Closed-walk bounds for the Kitaev model on a bond-depleted honeycomb lattice, K = (1, 1, 1, 1)

Spins 1/2, with their three Pauli matrices Γ, sit on an infinite honeycomb lattice with 1/12 of its bonds removed. Its 2D cell has eight sites (A1, A2, B1 to B4, C1, C2), and C1(0,1) is C1 shifted by (0,1) cells. Each cell's eleven bonds form four symmetry classes:
class 1, K₁ = 1: A1–A2 (making dimers)
class 2, K₂ = 1: B1–B2, B3–B4 (making dimers)
class 3, K₃ = 1: B1–C1(0,1), B2–C2, B3–C1, B4–C2 (making three-site paths)
class 4, K₄ = 1: A1–B1, A1–B3, A2–B2(−1,0), A2–B4(−1,1) (making three-site paths)
A site uses a different Γ for each of its bonds in H = Σ K ΓᵢΓⱼ. Bound the ground-state energy per site, e, without assuming a flux sector.

Bounds are rounded outwards (lower ones down, upper ones up), and any percentage after “over” down. Gaps come from the printed bounds.

Kitaev's mapping turns H into free Majorana fermions with conserved bond signs uᵢⱼ = −uⱼᵢ = ±1. For the best signs, e = −⟨|ε|⟩/2, averaged over the eigenvalues ε of Mᵢⱼ = iKuᵢⱼ. Row sums show |ε| ≤ 3. The moments μₙ = ⟨εⁿ⟩ count closed walks, and odd loops cancel against their reverses. Let w₁, w₂, w₃ be the mean product of iu around these loops, from −1 (π flux) to 1:
w₁: A1–B1–B2–C2–B4–B3, two hexagons a cell
w₂: A1–B1–C1(0,1)–B3(0,1)–B4(0,1)–A2(1,0)–B2–C2–B4–B3, two decagons a cell
w₃: A1–A2–B4(−1,1)–C2(−1,1)–B2(−1,1)–A2(0,1)–A1(0,1)–B3(0,1)–C1(0,1)–B1, one decagon a cell
With ΣK² = 3 at A1, 3 at B1 and 2 at C1,
  μ₂ = 11/4
  μ₄ = 51/4
  μ₆ = 275/4 + 3w₁
  μ₈ = 1595/4 + 44w₁
  μ₁₀ = 9661/4 + 450w₁ + 5w₂ + (5/2)w₃

Cauchy–Schwarz gives e ≥ −√μ₂/2 ≥ −0.8292. An even polynomial that touches t = |ε| from above at 1 and 5/2 uses more:
  1475 + 2211t² − 272t⁴ + 16t⁶ − 3430t = (t − 1)²(2t − 5)²(59 + 28t + 4t²) ≥ 0.
Averaging gives 3430⟨|ε|⟩ ≤ 20749/4 + 48w₁, which is at most 20941/4, at w₁ = 1. So e ≥ −20941/27440 > −0.7632.

For a trial sector, take u = 1 along each bond as listed, but −1 on A1–A2, repeated in every cell. Then w₁ = 1, w₂ = 1 and w₃ = 1, and this sector has μ₄ = 51/4 and μ₆ = 287/4. Hölder's inequality gives e ≤ −√(μ₂³/μ₄)/2 ≤ −0.6385, and polynomials under |ε| of degree 8, 12, 16, 20 and 60 give −0.7081, −0.7241, −0.7317, −0.7362 and −0.7425. An uncertified band sum is −0.7430.

Any even polynomial above |ε| on [0, 3] bounds e from below once every loop is given its worst flux. A linear program picks one of each degree, and Sturm's theorem checks it. The last two columns describe the uncertified optimum, and like the gap they use the loop relations.
degree | loop types | e ≥ | with loop relations | relative gap to −0.7425 | touches at t | w₁, w₂, w₃
2 | 0 | −0.8292 | −0.8292 | 12% | 1.7 | –
4 | 0 | −0.7875 | −0.7875 | 6.1% | 1.4, 3.0 | –
6 | 1 | −0.7627 | −0.7627 | 2.7% | 1.1, 2.4 | 1
8 | 1 | −0.7573 | −0.7573 | 2.0% | 1.0, 2.3, 3.0 | 1
10 | 3 | −0.7509 | −0.7509 | 1.1% | 0.8, 1.8, 2.6 | 1, 1, 1
12 | 4 | −0.7492 | −0.7489 | 0.86% | 0.7, 1.7, 2.5, 3.0 | 1, 1, 1
14 | 9 | −0.7472 | −0.7465 | 0.54% | 0.6, 1.5, 2.3, 2.7 | 1, 1, 1
16 | 14 | −0.7469 | −0.7458 | 0.44% | 0.6, 1.4, 2.2, 2.6, 3.0 | 1, 1, 1
18 | 31 | −0.7468 | −0.7449 | 0.32% | 0.5, 1.3, 1.9, 2.4, 2.7 | 1, 1, 1
20 | 53 | −0.7468 | −0.7446 | 0.28% | 0.5, 1.2, 1.8, 2.4, 2.7, 3.0 | 1, 1, 1
The 1944 loop relations at degree 20 are among the linear inequalities that follow when two loops' signs fix that of a third.

The best lower bound is the table's entry for degree 20 with loop relations, from a separate polynomial that isn't printed. So −0.7446 ≤ e ≤ −0.7425. At degree 20 with the loop relations, w₁ ≤ 0.75 would force e ≥ −0.7424, so over 87% of those hexagons have zero flux; and w₂ ≤ 0.59 would force e ≥ −0.7424, so over 79% of those decagons have zero flux; and w₃ ≤ −0.08 would force e ≥ −0.7424, so over 46% of those decagons have zero flux. The 0.0021 between the bounds is too wide for this energy argument to fix the sign of w₃.